H₅⁴⁺ as a centred tetrahedron: a two-sided bound from Temple's inequality, with the next level bounded by Sturmians

An electron moves around these fixed nuclei, with positions (x, y, z) in bohr:
  1: charge 1 at (0, 0, 0)
  2: charge 1 at (1.31, 0, 0.92)
  3: charge 1 at (0, 1.31, −0.92)
  4: charge 1 at (0, −1.31, −0.92)
  5: charge 1 at (−1.31, 0, 0.92)
E is the ground-state energy. In atomic units, without the constant repulsion between the nuclei, H = −∇²/2 + V, where V is the sum over the nuclei of −(charge)/(distance from the nucleus). Write Δ for ∇².
A variational calculation with many Gaussians gives E ≈ −2.9097 (computed). It guides the search, but the proof does not rely on it. The task is to bound E from both sides, without a basis set. Proved bounds are rounded outwards at each step, and the window comes from the printed bounds.

Let E₁ be the next level among states that are even in x and y, as the lowest one is. On these states (H − E)(H − E₁) ≥ 0, as no level lies between. For a trial state with mean ⟨H⟩ < E₁ and variance σ² = ⟨H²⟩ − ⟨H⟩², that gives
  ⟨H⟩ − σ²/(E₁ − ⟨H⟩) ≤ E ≤ ⟨H⟩ (Temple's inequality).
E₁ may be replaced by a proved lower bound that is still above ⟨H⟩, but not by a variational estimate, which is too high. So first bound E₁ from below.

Let T = (k² − ∇²)/2. By the Birman–Schwinger principle, H has as many levels below −k²/2 as −kT⁻¹V has eigenvalues above k. For one nucleus of charge Z, that operator's eigenvalues are Z/n, and its eigenfunctions are the Sturmians of shell n, which are hydrogen-like orbitals that all have the exponent k. Keep the shells n ≤ N on each nucleus, and raise its other eigenvalues to Z/(N + 1). In the inner product ⟨f|T|g⟩, that gives
  −kT⁻¹V ≤ C + F,
where the number C is the sum of Z/(N + 1) over the nuclei, and F is the sum of Z(1/n − 1/(N + 1)) times the projection on each shell that is kept. F has finite rank, so its eigenvalues are those of a small matrix of the Sturmians' overlaps. These are polynomials times exponentials, such as (1 + kR) exp(−kR) for two 1s Sturmians a distance R apart. If C plus F's second largest eigenvalue on these states is at most k, then E₁ ≥ −k²/2. Each step tries one more shell on each group of nuclei, up to N = 3, and keeps the best if it gains enough. Here are the smallest such k, rounded up, as shells are added, where N is listed for the groups of nuclei {1} and {2, 3, 4, 5}:
  N | size of the matrix | C | k | F's two largest eigenvalues | −k²/2, rounded down
  1, 1 | 3 | 2.500 | 3 | 0.550, 0.498 | −4.50
  2, 1 | 5 | 2.333 | 2.85 | 0.693, 0.508 | −4.07
  1, 2 | 9 | 1.833 | 2.5 | 0.771, 0.661 | −3.13 (kept)
  2, 2 | 11 | 1.667 | 2.35 | 0.933, 0.681 | −2.77
  1, 3 | 21 | 1.500 | 2.26 | 1.060, 0.755 | −2.56 (kept)
  2, 3 | 23 | 1.333 | 2.14 | 1.273, 0.799 | −2.29 (kept)
  3, 3 | 27 | 1.250 | 2.11 | 1.370, 0.859 | −2.23 (kept)
At k = 2.11, the condition was verified in interval arithmetic, which proves E₁ ≥ −2.23.

Terms that are alike share a coefficient, and are written as sums:
  Σ is over all the nuclei
  Σ_A is over nucleus 1
  Σ_B is over nuclei 2, 3, 4 and 5
  Σ_K is over the pairs (1, 2), (1, 3), (1, 4) and (1, 5), 1.6 apart
Inside a sum, a is the electron's distance from the first nucleus and b from the second. So |∇a| = 1 and Δa = 2/a, and c = ∇a·∇b is the cosine of the angle between the directions to the two nuclei. Also r² = x² + y² + z².

Now take ψ = P, with P a combination of Slater-like functions, so that Hψ = VP − ΔP/2. The variance is the mean square of Hψ/ψ − ⟨H⟩, the deviation of the local energy. The tables of regions show where that is large, but do not steer the search. Each round scans a fixed list of functions, with exponents and constants sized from the variational calculation, skipping any that are nearly combinations of those in use. Of the candidates that do not raise ⟨H⟩ too far, it keeps the one that gives the least σ². The others shown are sampled afterwards, favouring a low σ² or ⟨H⟩ but leaving out near-ties with the one kept. These rounds are only computed, and the last state is then treated rigorously.

Using the computed E, draw an exponent at random near 0.9√(−2E), and round it. Start with equal orbitals on all the nuclei, P = Σ(exp(−2.1a)).
Then ⟨H⟩ ≈ −2.507 and σ² ≈ 3.4. Temple's correction is about 3.4/0.28 ≈ 12.

Round 1. The variance comes from these regions:
  region | probability | share of σ² | mean deviation there
  within 0.5 of nucleus 1 | 7% | 11% | 0.4
  within 0.5 of nucleus 2, 3, 4 or 5 | 21% | 74% | 2.0
  in between | 71% | 15% | −0.6
  over 2 from every nucleus | 1% | under 0.5% | −0.5
Some of the candidates have these Laplacians:
  f = Σ_K(exp(−1.05a − 1.05b)), Δf = Σ_K((−2.1/a − 2.1/b + 2.205(1 + c)) exp(−1.05a − 1.05b)).
  f = Σ_A(exp(−2.1a)), Δf = Σ_A((4.41 − 4.2/a) exp(−2.1a)).
  f = Σ_A(exp(−6a)), Δf = Σ_A((36 − 12/a) exp(−6a)).
  f = Σ_A(exp(−2.1a)/(3 + a)), Δf = Σ_A((−4.2/(a(3 + a)) + 4.41/(3 + a) − 2/(a(3 + a)²) + 4.2/(3 + a)² + 2/(3 + a)³) exp(−2.1a)).
  f = exp(−2.1√(3 + r²)), Δf = (4.41r²/(3 + r²) + 2.1r²/((3 + r²)√(3 + r²)) − 6.3/√(3 + r²)) exp(−2.1√(3 + r²)).
With the coefficients that minimize σ² for each of the 58 candidates, the results include:
  function | its coefficient | ⟨H⟩ | σ²
  Σ_K(exp(−1.05a − 1.05b)) | 66 | −2.9043 | 0.0283
  Σ_A(exp(−2.1a)) | 1.2 | −2.6714 | 2.99
  Σ_A(exp(−6a)) | −0.25 | −2.5109 | 3.04
  Σ_A(exp(−2.1a)/(3 + a)) | no gain (meaning under about 1%)
  exp(−2.1√(3 + r²)) | 72 | −2.8920 | 0.135
Keep Σ_K(exp(−1.05a − 1.05b)). Rounded, P = Σ(exp(−2.1a)) + 70 Σ_K(exp(−1.05a − 1.05b)).
Then ⟨H⟩ ≈ −2.904 and σ² ≈ 0.028. Temple's correction is about 0.028/0.67 ≈ 0.042.

Round 2. The variance comes from these regions:
  region | probability | share of σ² | mean deviation there
  within 0.5 of nucleus 1 | 12% | 18% | 0.13
  within 0.5 of nucleus 2, 3, 4 or 5 | 6% | 22% | 0.12
  in between | 81% | 60% | −0.03
  over 2 from every nucleus | 1% | under 0.5% | −0.06
Some of the candidates have these Laplacians:
  f = Σ_K(exp(−1.05a − 1.05b)/(a + b)), Δf = Σ_K((−2.1/(a(a + b)) − 2.1/(b(a + b)) + 2.205(1 + c)/(a + b) − 2/(a(a + b)²) − 2/(b(a + b)²) + 4.2(1 + c)/(a + b)² + 4(1 + c)/(a + b)³) exp(−1.05a − 1.05b)).
  f = Σ_K(exp(−2.1b)/(3 + a)), Δf = Σ_K((−4.2/(b(3 + a)) + 4.41/(3 + a) − 2/(a(3 + a)²) + 4.2c/(3 + a)² + 2/(3 + a)³) exp(−2.1b)).
  f = Σ_B(exp(−2.1a)/(3 + a)), Δf = Σ_B((−4.2/(a(3 + a)) + 4.41/(3 + a) − 2/(a(3 + a)²) + 4.2/(3 + a)² + 2/(3 + a)³) exp(−2.1a)).
  f = Σ_K(exp(−1.5a − 1.5b)), Δf = Σ_K((−3/a − 3/b + 4.5 + 4.5c) exp(−1.5a − 1.5b)).
With the coefficients that minimize σ² for each of the 57 candidates, the results include:
  function | its coefficient | ⟨H⟩ | σ²
  Σ_K(exp(−1.05a − 1.05b)/(a + b)) | −8.5 | −2.9086 | 0.00542
  Σ_K(exp(−2.1b)/(3 + a)) | −77 | −2.9043 | 0.0277
  Σ_B(exp(−2.1a)/(3 + a)) | −5.1 | −2.9043 | 0.0263
  exp(−2.1√(3 + r²)) | 69 | −2.9088 | 0.00738
  Σ_K(exp(−1.5a − 1.5b)) | −13 | −2.9088 | 0.00360
Keep Σ_K(exp(−1.5a − 1.5b)). Rounded, P = Σ(exp(−2.1a)) + 23 Σ_K(exp(−1.05a − 1.05b)) − 13 Σ_K(exp(−1.5a − 1.5b)).
Then ⟨H⟩ ≈ −2.9088 and σ² ≈ 0.0036. Temple's correction is about 0.0036/0.68 ≈ 0.0053.

Round 3. The variance comes from these regions:
  region | probability | share of σ² | mean deviation there
  within 0.5 of nucleus 1 | 11% | 30% | −0.06
  within 0.5 of nucleus 2, 3, 4 or 5 | 6% | 17% | 0.09
  in between | 82% | 52% | 0.001
  over 2 from every nucleus | 1% | 1% | 0.03
Some of the candidates have these Laplacians:
  f = Σ_K(exp(−0.42a − 1.68b)), Δf = Σ_K((−0.84/a − 3.36/b + 0.1764(17 + 8c)) exp(−0.42a − 1.68b)).
  f = Σ_B(a exp(−2.1a)), Δf = Σ_B((2/a − 8.4 + 4.41a) exp(−2.1a)).
  f = Σ_B(exp(−2.1a)), Δf = Σ_B((4.41 − 4.2/a) exp(−2.1a)).
  f = Σ_K(exp(−1.05a − 2.1b)), Δf = Σ_K((−2.1/a − 4.2/b + 1.1025(5 + 4c)) exp(−1.05a − 2.1b)).
  f = r² exp(−2.1√(1 + r²)), Δf = (6 + 4.41r⁴/(1 + r²) + 2.1r⁴/((1 + r²)√(1 + r²)) − 14.7r²/√(1 + r²)) exp(−2.1√(1 + r²)).
With the coefficients that minimize σ² for each of the 56 candidates, the results include:
  function | its coefficient | ⟨H⟩ | σ²
  Σ_K(exp(−0.42a − 1.68b)) | −0.97 | −2.90940 | 9.96×10⁻⁴
  Σ_B(exp(−2.1a)/(3 + a)) | −0.93 | −2.90868 | 0.00267
  Σ_B(a exp(−2.1a)) | −0.25 | −2.90911 | 0.00332
  Σ_B(exp(−2.1a)) | −0.46 | −2.90911 | 0.00153
  Σ_K(exp(−1.05a − 2.1b)) | −1.6 | −2.90893 | 0.00220
  r² exp(−2.1√(1 + r²)) | no gain
Keep Σ_K(exp(−0.42a − 1.68b)). Rounded, P = Σ(exp(−2.1a)) + 15 Σ_K(exp(−1.05a − 1.05b)) − 9.3 Σ_K(exp(−1.5a − 1.5b)) − Σ_K(exp(−0.42a − 1.68b)).
Then ⟨H⟩ ≈ −2.9094 and σ² ≈ 0.0010. Temple's correction is about 0.0010/0.68 ≈ 0.0015.

Round 4. The variance comes from these regions:
  region | probability | share of σ² | mean deviation there
  within 0.5 of nucleus 1 | 11% | 1% | 0.009
  within 0.5 of nucleus 2, 3, 4 or 5 | 6% | 27% | within ±0.005
  in between | 82% | 69% | −0.002
  over 2 from every nucleus | 1% | 3% | 0.04
Some of the candidates have these Laplacians:
  f = Σ_B(a² exp(−2.1a)), Δf = Σ_B((6 − 12.6a + 4.41a²) exp(−2.1a)).
  f = Σ_A(a³ exp(−2.1a)), Δf = Σ_A((12a − 16.8a² + 4.41a³) exp(−2.1a)).
  f = Σ_B(a exp(−3a)), Δf = Σ_B((2/a − 12 + 9a) exp(−3a)).
With the coefficients that minimize σ² for each of the 54 candidates, the results include:
  function | its coefficient | ⟨H⟩ | σ²
  Σ_B(a² exp(−2.1a)) | −0.040 | −2.90945 | 9.66×10⁻⁴
  Σ_A(a³ exp(−2.1a)) | −0.063 | −2.90944 | 9.66×10⁻⁴
  Σ_B(a exp(−3a)) | −0.17 | −2.90955 | 7.00×10⁻⁴
  exp(−2.1√(3 + r²)) | 15 | −2.90957 | 5.98×10⁻⁴
  Σ_A(exp(−2.1a)) | −0.19 | −2.90944 | 9.59×10⁻⁴
  Σ_K(exp(−1.05a − 2.1b)) | 1.9 | −2.90964 | 3.76×10⁻⁴
Keep Σ_K(exp(−1.05a − 2.1b)). Rounded, P = Σ(exp(−2.1a)) + 14 Σ_K(exp(−1.05a − 1.05b)) − 10.3 Σ_K(exp(−1.5a − 1.5b)) − 1.83 Σ_K(exp(−0.42a − 1.68b)) + 1.9 Σ_K(exp(−1.05a − 2.1b)).
Then ⟨H⟩ ≈ −2.90964 and σ² ≈ 3.8×10⁻⁴. Temple's correction is about 3.8×10⁻⁴/0.68 ≈ 5.6×10⁻⁴.
One more round finds a smaller σ², but it is below the search's preset floor on σ², so that state is not kept, and the search stops.

For the last state kept, integration with interval arithmetic on boxes, with separate bounds at the nuclei and far away, gives −2.909655 ≤ ⟨H⟩ ≤ −2.909617 and σ² ≤ 3.78×10⁻⁴. Temple's correction is at most 3.78×10⁻⁴/0.679 ≤ 5.57×10⁻⁴, which proves −2.910212 ≤ E ≤ −2.909617, a window of 6.0×10⁻⁴.